CO¹³⁺ at a bond length of 0.15: a moment bootstrap for the energy, and which identities to add

An electron moves around two fixed nuclei on the z axis: A, of charge 8, at z = −0.075, and B, of charge 6, at z = 0.075. Its distances are a from A and b from B. E is the ground-state energy. In atomic units, without the constant Coulomb energy between A and B,
  H = −∇²/2 + V, with V = −8/a − 6/b.
A large variational calculation gives E ≈ −70.5995 (computed), and the continuum starts at 0. The task is to prove a lower bound without a basis set.

The configurations are |a − b| ≤ 0.15 ≤ a + b. Let c = (a² + b² − 0.0225)/(2ab), the cosine of the angle between the directions to A and B. The lowest state is unique and has no nodes, so it is a function of a and b. With Δ = ∇²,
  |∇a|² = 1, |∇b|² = 1, ∇a·∇b = c, Δa = 2/a, Δb = 2/b.

Let ψ be the lowest state, ⟨X⟩ the mean of X with weight |ψ|², and g = ∇ ln ψ. For any function f, ⟨f(H − E)⟩ = 0, which after integrating by parts reads
  ⟨f|g|²/2 + f(V − E) − Δf/4⟩ = 0.
For any vector field Y, integrating by parts gives
  ⟨Y·g + div Y/2⟩ = 0,
where div(h∇v) = ∇h·∇v + hΔv. Here Y and ∇f must stay bounded near the charges, have no jumps, and grow at most like a power, so that no boundary term is left. The bootstrap keeps a few of these identities, forgets that they come from a wave function, and allows any probability distribution of the configuration and of g that satisfies them. The bound is the lowest energy of any allowed distribution. An identity that this distribution already satisfies can't improve it alone. One that it violates may not either, if other distributions tie with it. To prove a bound, add the identities with multipliers, so that f and Y become sums. Completing the square in g gives
  ⟨f(V − E) − Δf/4 + div Y/2 − |Y|²/(2f)⟩ ≤ 0, provided that f ≥ 0.
So if the function in these brackets is nowhere negative with E₀ in place of E, then (E − E₀)⟨f⟩ ≥ 0, and E ≥ E₀. “Proved” means that this was verified rigorously for all configurations by Bernstein subdivision. Proved bounds are rounded down, and the gaps and their percentages come from the bounds and E as printed. Limits are for ε → 0⁺, and a vanishing probability can still add to a mean that is large there. The distributions are rounded, so they meet even the kept identities only to within about 3% of their terms.

Each round scans a list of 20 simple identities for single additions, taking each f with its matching Y. It also looks for groups, by adding all the identities up to some degree and, if they gain, dropping the least useful in turn. It sets aside additions that gain too little, are numerically doubtful, or would bring more than 6 new identities or 17 in all. Of the rest it keeps the one with the largest estimate of ln(old gap/new gap)/(n + 1), even if another has a better bound. Here n is the number of identities added, and the gap is to the computed E. Any other additions shown are picked afterwards, and only if their bounds are worse and don't nearly tie. The tests on the distributions also come afterwards, and play no part in the choice.

Start with (1), (2) and (3):
  (1) f = 1: ⟨|g|²⟩/2 − 8⟨1/a⟩ − 6⟨1/b⟩ − E = 0.
  (2) Y = ∇a: ⟨∇a·g⟩ + ⟨1/a⟩ = 0.
  (3) Y = ∇b: ⟨∇b·g⟩ + ⟨1/b⟩ = 0.
With f = 1 and Y = 8∇a + 6∇b, E ≥ −98 is proved, which leaves a gap of 27 to the computed E.
The allowed distribution with the lowest energy is about this one (computed), which no wave function has:
  probability 1 at a = 0.2, b = 0.35 (on the axis, on the side of A), with g = −8∇a − 6∇b
  probability 11ε at a = 0.15 + ε, b = ε (at B), with g = −8∇a − 6∇b
  probability 9ε at a = ε, b = 0.15 + ε (at A), with g = −8∇a − 6∇b

Round 1. Some of the candidate identities, tested on this distribution with E = −98:
  (4) f = b: ⟨b|g|²⟩/2 − ⟨1/b⟩/2 − 6 − 8⟨b/a⟩ − E⟨b⟩ = 0.
    Here the left side is 34.3 − 6.9 − 6.0 − 24.8 + 34.3 ≈ 30.9.
  (5) Y = b∇a: ⟨b∇a·g⟩ + ⟨b/a⟩ + ⟨c⟩/2 = 0.
    Here the left side is −4.90 + 3.10 + 0.50 ≈ −1.30.
  (6) Y = a∇a: ⟨a∇a·g⟩ + 3/2 = 0.
    Here the left side is −2.80 + 1.50 ≈ −1.30.
  (7) f = b³: ⟨b³|g|²⟩/2 − 3⟨b⟩ − 8⟨b³/a⟩ − 6⟨b²⟩ − E⟨b³⟩ = 0.
    Here the left side is 4.20 − 1.05 − 1.96 − 0.74 + 4.20 ≈ 4.65.
  (8) Y = b³∇a: ⟨b³∇a·g⟩ + ⟨b³/a⟩ + 3⟨b²c⟩/2 = 0.
    Here the left side is −0.600 + 0.245 + 0.184 ≈ −0.171.
  (9) Y = b³∇b: ⟨b³∇b·g⟩ + 5⟨b²⟩/2 = 0.
    Here the left side is −0.600 + 0.306 ≈ −0.294.
  (10) f = a: ⟨a|g|²⟩/2 − ⟨1/a⟩/2 − 8 − 6⟨a/b⟩ − E⟨a⟩ = 0.
    Here the left side is 19.6 − 7.0 − 8.0 − 13.3 + 19.6 ≈ 10.9.
  (11) Y = a∇b: ⟨a∇b·g⟩ + ⟨a/b⟩ + ⟨c⟩/2 = 0.
    Here the left side is −2.80 + 2.22 + 0.50 ≈ −0.08.
  (12) f = b²: ⟨b²|g|²⟩/2 − 3/2 − 8⟨b²/a⟩ − 6⟨b⟩ − E⟨b²⟩ = 0.
    Here the left side is 12.0 − 1.5 − 6.5 − 2.1 + 12.0 ≈ 13.9.
  (13) Y = b²∇a: ⟨b²∇a·g⟩ + ⟨b²/a⟩ + ⟨bc⟩ = 0.
    Here the left side is −1.72 + 0.82 + 0.35 ≈ −0.55.
  (14) Y = b²∇b: ⟨b²∇b·g⟩ + 2⟨b⟩ = 0.
    Here the left side is −1.72 + 0.70 ≈ −1.02.
  (15) Y = b∇b: ⟨b∇b·g⟩ + 3/2 = 0.
    Here the left side is −4.90 + 1.50 ≈ −3.40.
Adding identities to those kept so far would give (computed):
  (7), (8) and (9): E ≥ −87.1
  (6), (10) and (11): E ≥ −80.6
  (12), (13) and (14): E ≥ −83.7
  (4), (5), (6) and (15): E ≥ −72.5
Keep (4), (5), (6) and (15). Leaving one of them out would give, for example (computed):
  (4), (5) and (6) alone: E ≥ −74.9
  (4), (5) and (15) alone: E ≥ −80.2
With f = 1 + 1.52b and Y = (3.83 − 8a + 40b)∇a + (7.8 − 14b)∇b, E ≥ −72.53 is proved, which leaves a gap of 1.9.
The allowed distribution with the lowest energy is about this one (computed), which no wave function has:
  probability 0.494 at a = 0.173, b = 0.083 (on the side of B), with g = −5.12∇a − 5.89∇b
  probability 0.43 at a = 0.097, b = 0.178 (on the side of A), with g = −8.01∇a − 4.18∇b
  probability 0.067 at a = 0.48, b = 0.63 (on the axis, on the side of A), with g = −12.9∇a + 0.52∇b
  probability 0.009 at a = 0.005, b = 0.145 (between A and B, on the side of A), with g = −7.86∇a − 4.73∇b

Round 2. Some of the candidate identities, tested on this distribution with E = −72.53:
  (16) f = a²: ⟨a²|g|²⟩/2 − 3/2 − 6⟨a²/b⟩ − 8⟨a⟩ − E⟨a²⟩ = 0.
    Here the left side is 2.09 − 1.50 − 1.35 − 1.28 + 2.49 ≈ 0.45.
  (17) Y = a²∇a: ⟨a²∇a·g⟩ + 2⟨a⟩ = 0.
    Here the left side is −0.352 + 0.319 ≈ −0.033.
  (18) Y = a²∇b: ⟨a²∇b·g⟩ + ⟨a²/b⟩ + ⟨ac⟩ = 0.
    Here the left side is −0.350 + 0.225 + 0.097 ≈ −0.028.
  (11) as above.
    Here the left side is −1.47 + 1.32 + 0.27 ≈ 0.12.
  (19) Y = ab∇a: ⟨ab∇a·g⟩ + 3⟨b⟩/2 + ⟨ac⟩/2 = 0.
    Here the left side is −0.384 + 0.242 + 0.049 ≈ −0.093.
  (20) Y = ab∇b: ⟨ab∇b·g⟩ + 3⟨a⟩/2 + ⟨bc⟩/2 = 0.
    Here the left side is −0.374 + 0.239 + 0.051 ≈ −0.084.
  (12) as above.
    Here the left side is 3.00 − 1.50 − 2.03 − 0.97 + 3.18 ≈ 1.68.
  (13) as above.
    Here the left side is −0.497 + 0.253 + 0.103 ≈ −0.141.
  (14) as above.
    Here the left side is −0.473 + 0.322 ≈ −0.151.
  (10) as above.
    Here the left side is 8.8 − 4.6 − 8.0 − 7.9 + 11.6 ≈ −0.1.
Adding identities to those kept so far would give (computed):
  (16), (17) and (18): E ≥ −72.35
  (11), (16), (19) and (20): E ≥ −71.01
  (12), (13) and (14): E ≥ −72.16
  (10) and (11): E ≥ −72.18
  (11): E ≥ −72.23
Keep (11), (16), (19) and (20). Leaving one of them out would give, for example (computed):
  (11), (16) and (19) alone: E ≥ −71.35
  (11), (16) and (20) alone: E ≥ −71.28
With f = 1 + 0.076b + 0.8a² and Y = (6.705 − 12.6a + 10b + 28ab)∇a + (3.58 + 18a − 6b − 34ab)∇b, E ≥ −71.03 is proved, which leaves a gap of 0.43.
One more round was tried, but did not end in a better proved bound.

With 11 identities, the gap is 1.6% of the first one, and 0.61% of the binding energy.